The order of the low levels of He₃⁴⁺ beside a charge −1/2 (60° rhombus, R = 1.25 bohr)

Two electrons move in the continuum around fixed point charges: He(1), He(2), X and He(3) go round a rhombus of side R, whose angle at He(1) is 60°, where R = 1.25. In atomic units Ĥ = h₁ + h₂ + 1/r₁₂, with h = −∇²/2 − 2/r_He(1) − 2/r_He(2) + (1/2)/r_X − 2/r_He(3). Energies omit the Coulomb energy among the centres, −2·1/1.25 + 3·4/1.25 − 1/2.165 ≈ 7.538. The point group is C2v, with He(1) at (0, 0, 0.83), He(2) at (0, 0.63, −0.25), X at (0, 0, −1.33) and He(3) at (0, −0.63, −0.25). Levels are numbered 1¹A₁, 2¹A₁, … in each sector. How much of their order can be proved?

Bounds are rounded outwards (lower ones down, upper ones up). Gaps come from the printed numbers.

The states of h below −0.77 are counted by the eigenvalues above 1 of its Birman–Schwinger kernel. Expanding that in 2024 Sturmians, with a bound on the rest, shows that eigenvalue number 30 is at most 0.958, so there are only 29: 12×a₁ + 7×b₂ + 7×b₁ + 3×a₂. Gaussian orbitals |i⟩ approximate those, and 4×a₁ + 2×b₂ + a₂ + 2×b₁ more allow for correlation. Bounds on their residuals prove h ≥ Σ eᵢ|i⟩⟨i| − 0.77(1 − P), where P projects on all 38. These are the main ones used below, with their radius about the centre of |charge|, their mean inverse distance from each kind of centre (which shows where they sit) and their e:

orbital | √⟨r²⟩ | ⟨1/r_He(1)⟩ | ⟨1/r_He(2)⟩ | ⟨1/r_X⟩ | e
1a₁ | 0.857 | 1.42 | 1.31 | 0.67 | −5.628
2a₁ | 1.11 | 1.72 | 1.07 | 0.65 | −3.960
1b₂ | 1.07 | 0.80 | 1.50 | 0.69 | −3.940
1b₁ | 1.42 | 0.81 | 0.77 | 0.56 | −2.730
3a₁ | 2.0 | 0.68 | 0.61 | 0.46 | −2.182
2b₂ | 1.9 | 0.73 | 0.69 | 0.45 | −1.939

Without repulsion a configuration has its bare energy, the sum of its e. A state with an electron outside P is only known to lie above −5.628 − 0.77 = −6.398, a ceiling on every bound from these orbitals. Bazley's projection restores part of the repulsion: by Cauchy–Schwarz, 1/r₁₂ is at least the operator that is (Q r₁₂ Q)⁻¹ on a set Q of configurations and 0 elsewhere, so that replacement lowers every level. Here Q holds all 1444 products, and the true Ĥ in the same space gives upper bounds (44 s). Each gap is relative to the level's distance below the one-electron ion at −5.625.

level | leading configuration (uncertified) | its bare energy | lower | upper | gap
1¹A₁ | (1a₁)² 98% | −5.628 − 5.628 = −11.256 | −10.197 | −10.145 | 1.2%
1³A₁ | 1a₁ 2a₁ over 99% | −5.628 − 3.960 = −9.588 | −8.842 | −8.825 | 0.53%
1³B₂ | 1a₁ 1b₂ over 99% | −5.628 − 3.940 = −9.568 | −8.830 | −8.812 | 0.56%
1¹B₂ | 1a₁ 1b₂ 95% | −5.628 − 3.940 = −9.568 | −8.503 | −8.431 | 2.6%
2¹A₁ | 1a₁ 2a₁ 95% | −5.628 − 3.960 = −9.588 | −8.480 | −8.402 | 2.8%
1³B₁ | 1a₁ 1b₁ 98% | −5.628 − 2.730 = −8.358 | −7.682 | −7.666 | 0.78%
1¹B₁ | 1a₁ 1b₁ 95% | −5.628 − 2.730 = −8.358 | −7.568 | −7.530 | 2.0%
2³A₁ | 1a₁ 3a₁ 97% | −5.628 − 2.182 = −7.810 | −7.279 | −7.268 | 0.67%
3¹A₁ | 1a₁ 3a₁ 89% | −5.628 − 2.182 = −7.810 | −7.220 | −7.190 | 1.9%
2³B₂ | 2a₁ 1b₂ 99% | −3.960 − 3.940 = −7.900 | −7.191 | −7.172 | 1.2%
2¹B₂ | 2a₁ 1b₂ 49% | −3.960 − 3.940 = −7.900 | −7.134 | −7.109 | 1.7%
4¹A₁ | (2a₁)² 39% | −3.960 − 3.960 = −7.920 | −7.095 | −7.055 | 2.8%
3³B₂ | 1a₁ 2b₂ 93% | −5.628 − 1.939 = −7.567 | −7.006 | −6.981 | 1.8%

The same calculation puts every other level at −6.918 or above, so exactly 7·1 + 6·3 = 25 states lie lower, counting each level's spin and spatial degeneracy. The proved order is 1¹A₁ < {1³A₁, 1³B₂} < {1¹B₂, 2¹A₁} < 1³B₁ < 1¹B₁ < 2³A₁ < {3¹A₁, 2³B₂} < 2¹B₂ < 4¹A₁ < 3³B₂, with overlapping enclosures in braces. Repulsion puts 2³A₁ below 2³B₂, although 1a₁ 3a₁ starts 0.090 above 2a₁ 1b₂.

Separate Temple–Lehmann bounds with correlated Gaussians narrow 1¹A₁ to [−10.1496409, −10.1496083], 1³A₁ to [−8.8264496, −8.8263719] and 1³B₂ to [−8.8139400, −8.8138965]. That sharpens the order to 1¹A₁ < 1³A₁ < 1³B₂ < {1¹B₂, 2¹A₁} < 1³B₁ < 1¹B₁ < 2³A₁ < {3¹A₁, 2³B₂} < 2¹B₂ < 4¹A₁ < 3³B₂.

Where one configuration makes up at least half of both a triplet and a singlet of the same symmetry, the best of these enclosures test Hund's rule. The means are those of the pure configuration in each spin:

configuration | levels | ⟨r₁₂⟩ | ⟨1/r₁₂⟩ | singlet − triplet | lower level
1a₁ 2a₁ | 1³A₁, 2¹A₁ | 1.46, 1.03 | 0.775, 1.31 | [0.3463719, 0.4244496] | triplet
1a₁ 1b₂ | 1³B₂, 1¹B₂ | 1.48, 1.07 | 0.767, 1.25 | [0.3108965, 0.3829400] | triplet
1a₁ 1b₁ | 1³B₁, 1¹B₁ | 1.62, 1.42 | 0.715, 0.902 | [0.098, 0.152] | triplet
1a₁ 3a₁ | 2³A₁, 3¹A₁ | 2.05, 2.00 | 0.566, 0.687 | [0.048, 0.089] | triplet